Two-dimensional H₂⁺ at a bond length of 1 in an elliptical cavity, odd in z: finding a lower bound with a short, complete proof

An electron moves in the xz plane around two fixed nuclei on the z axis: A, of charge 1, at z = −0.5, and B, of charge 1, at z = 0.5. Its distances are a from A and b from B. A hard wall confines it to a + b ≤ 1.5. E is the lowest level that is odd in z. In atomic units, without the constant Coulomb energy between A and B,
  H = −∇²/2 + V, with V = −1/a − 1/b.
A large variational calculation gives E ≈ 7.2842 (computed). The task is to prove a lower bound without a basis set.

The configurations are |a − b| ≤ 1 ≤ a + b ≤ 1.5. Let c = (a² + b² − 1)/(2ab), the cosine of the angle between the directions to A and B. Also z = (a² − b²)/2. The lowest state is unique and has no nodes beyond those that its symmetry forces, so it is χ times a function of a and b that is symmetric in a and b, where χ = z. As ∇²χ = 0, ∇²(χf) = χΔf, where Δf = ∇²f + 2∇χ·∇f/χ. Then
  |∇a|² = 1, |∇b|² = 1, ∇a·∇b = c, Δa = 1/(az) + 3/a, Δb = 3/b − 1/(bz).

The local energy of φ = χ exp(−S) is
  W = Hφ/φ = V + ΔS/2 − |∇S|²/2.
For any state ψ of this form, integration by parts gives ⟨ψ|H − W|ψ⟩ = ∫|∇ψ − ψ∇φ/φ|²/2 ≥ 0, so E ≥ inf W (Barta's inequality). Here S must be finite inside the region. It may have cusps, but no kink across a line, which would add a delta function to W. To be checked by hand, the proof must be short, so allow at most 45 terms in the numerator of W minus a constant, as one fraction in a and b. Limits are for ε → 0⁺. Proved bounds are rounded outwards.

A beam search adds simple terms to S one at a time, within that limit, with constants sized from the variational calculation. At each step it keeps up to three forms of S, judged by their gap to the computed E and the length of the numerator, and in all it tries about 12. The steps below retrace the start of the winning form, and show in hindsight that all but the last fall short of the final bound. Each new term is compared with others that are picked afterwards, from those that do clearly worse, or from the best few of those that are too long for the search.

Start with S = α(a + b) + β ln(1.5 − a − b), for which
  W = α/(2az) − α/(2bz) + (3α − 2)/(2a) + (3α − 2)/(2b) − β/(2az(1.5 − a − b)) + β/(2bz(1.5 − a − b)) − 3β/(2a(1.5 − a − b)) − 3β/(2b(1.5 − a − b)) − β/(1.5 − a − b)² − βc/(1.5 − a − b)² − (α − β/(1.5 − a − b))² − c(α − β/(1.5 − a − b))².
A search over simple configurations finds a few that bound inf W from above.
  At a = 0.5, b = 0.5 (between A and B, in the midplane), W is W₁ = 2α − 4β − 4.
  At a = 0.6, b = 0.6 (in the midplane), W is W₂ = −11α²/18 + 110αβ/27 − 550β²/81 + 145α/54 − 425β/27 − 10/3.
So inf W ≤ 275W₁/383 + 108W₂/383 = −66α²/383 + 440αβ/383 − 2200β²/1149 + 840α/383 − 2800β/383 − 1460/383 = 13340/4213 − 2(33α − 110β − 210)²/12639. Whatever the coefficients, that is at most 3.2.

Some candidates for a term γf, with all the coefficients optimized (computed):
  f | terms in the numerator | best γ | inf W
  b/(1 + a) + a/(1 + b) | 91 | 1.2 | 5.9
  ab | 34 | −1.6 | 6.2
  a² + b² | 34 | 0.86 | 6.6
  a/(1 + a) + b/(1 + b) | 85 | −1.8 | 5.3
  1/(a + b) | 45 | −0.25 | 2.7
Another candidate within the limit, (a − b)², does better at this step. But the winning form has f = a² + b², for which Δf = 16, so that S = α(a + b) + β ln(1.5 − a − b) + γ(a² + b²).
The winning form has one more term, ln(a + b), which raises inf W to about 6.98 (computed). But no short proof is found beyond this step, so stop here.
This step's optimum has α ≈ 0.265, β ≈ −0.925 and γ ≈ 0.859. To leave room to round the coefficients, aim for E ≥ 6.5. No short proof of that is found, so settle for E ≥ 6.3. The best bound proved along the way is E ≥ 6.9, with S = −13(a + b)/20 − ln(1.5 − a − b) + 9(a² + b²)/10 + 4 ln(a + b)/5, but its proof is not short enough to check by hand.

Round the coefficients to fractions one at a time, optimizing the rest again. Repeat with larger denominators, and keep the shortest proof found. With S = (a + b)/3 − 9 ln(1.5 − a − b)/10 + 5(a² + b²)/6,
  ∂S/∂a = 1/3 + 5a/3 + 9/(10(1.5 − a − b)) = (42 + 65a − 10b − 50a² − 50ab)/(15(3 − 2a − 2b))
  ∂S/∂b = 1/3 + 5b/3 + 9/(10(1.5 − a − b)) = (42 − 10a + 65b − 50ab − 50b²)/(15(3 − 2a − 2b))
  ΔS = 1/(3az) − 1/(3bz) + 1/a + 1/b + 40/3 + 9/(10az(1.5 − a − b)) − 9/(10bz(1.5 − a − b)) + 27/(10a(1.5 − a − b)) + 27/(10b(1.5 − a − b)) + 9(1 + c)/(5(1.5 − a − b)²)
Multiply W − 6.3 by D = 450ab(3 − 2a − 2b)²(a + b), which is positive, one part at a time:
  D(V − 6.3) = −4050a² − 8100ab − 4050b² + 5400a³ − 9315a²b − 9315ab² + 5400b³ − 1800a⁴ + 26820a³b + 57240a²b² + 26820ab³ − 1800b⁴ − 11340a⁴b − 34020a³b² − 34020a²b³ − 11340ab⁴
  DΔS/2 = −3780 + 2610a + 2610b + 5070a² + 10140ab + 5070b² − 4320a³ + 14040a²b + 14040ab² − 4320b³ + 900a⁴ − 32400a³b − 66600a²b² − 32400ab³ + 900b⁴ + 12000a⁴b + 36000a³b² + 36000a²b³ + 12000ab⁴
  D|∇S|²/2 = ab(42 + 65a − 10b − 50a² − 50ab)²(a + b) − (1 − a² − b²)(42 + 65a − 10b − 50a² − 50ab)(42 − 10a + 65b − 50ab − 50b²)(a + b) + ab(42 − 10a + 65b − 50ab − 50b²)²(a + b)
    = −1764a − 1764b − 2310a² − 4620ab − 2310b² + 4514a³ + 7917a²b + 7917ab² + 4514b³ + 1810a⁴ + 14740a³b + 25860a²b² + 14740ab³ + 1810b⁴ − 2750a⁵ − 5000a⁴b − 23750a³b² − 23750a²b³ − 5000ab⁴ − 2750b⁵ + 500a⁶ − 12000a⁵b − 22500a⁴b² − 20000a³b³ − 22500a²b⁴ − 12000ab⁵ + 500b⁶ + 5000a⁶b + 15000a⁵b² + 20000a⁴b³ + 20000a³b⁴ + 15000a²b⁵ + 5000ab⁶
  N = D(W − 6.3) = −3780 + 4374a + 4374b + 3330a² + 6660ab + 3330b² − 3434a³ − 3192a²b − 3192ab² − 3434b³ − 2710a⁴ − 20320a³b − 35220a²b² − 20320ab³ − 2710b⁴ + 2750a⁵ + 5660a⁴b + 25730a³b² + 25730a²b³ + 5660ab⁴ + 2750b⁵ − 500a⁶ + 12000a⁵b + 22500a⁴b² + 20000a³b³ + 22500a²b⁴ + 12000ab⁵ − 500b⁶ − 5000a⁶b − 15000a⁵b² − 20000a⁴b³ − 20000a³b⁴ − 15000a²b⁵ − 5000ab⁶
Using the symmetry, put a = 3/4 + v/2 − w/4 and b = 3/4 − v/2 − w/4, with 0 ≤ v ≤ 1 and 0 ≤ w ≤ 1. Then
  128N = 19440 − 91368w + 129789w² + 32909w³ − 37920v²w² − 131990w⁴ + 12640v²w³ + 60090w⁵ + 30000v⁴w² − 10375w⁶ − 10000v⁴w³ + 625w⁷
    Its terms come closest to cancelling near v² = 0.64, w = 1, so try simple squares, including some that are small there, and choose among them by linear programming:
    = 120(1 − w)(9 − 19w)² + 120(1 − w²)(9 − 19w)² + 316w²(5 − 8v²)² + 3160w²(1 − w)(2 − 3v²)²/3 + 260w²(1 − w)²(114w + v⁴) + 260w⁴(1 − v⁴) + 50w(1 − w)³(18 + 30w + 617w² + 6w⁴)/3 + 132w + 347w²/3 + 79w³ + 36v⁴w² + 625w⁶/3 + 325w⁷ + 100w⁸
In the final forms, every term is a product of squares and of factors that are nonnegative in the allowed ranges, so W ≥ 6.3 everywhere, and E ≥ 6.3.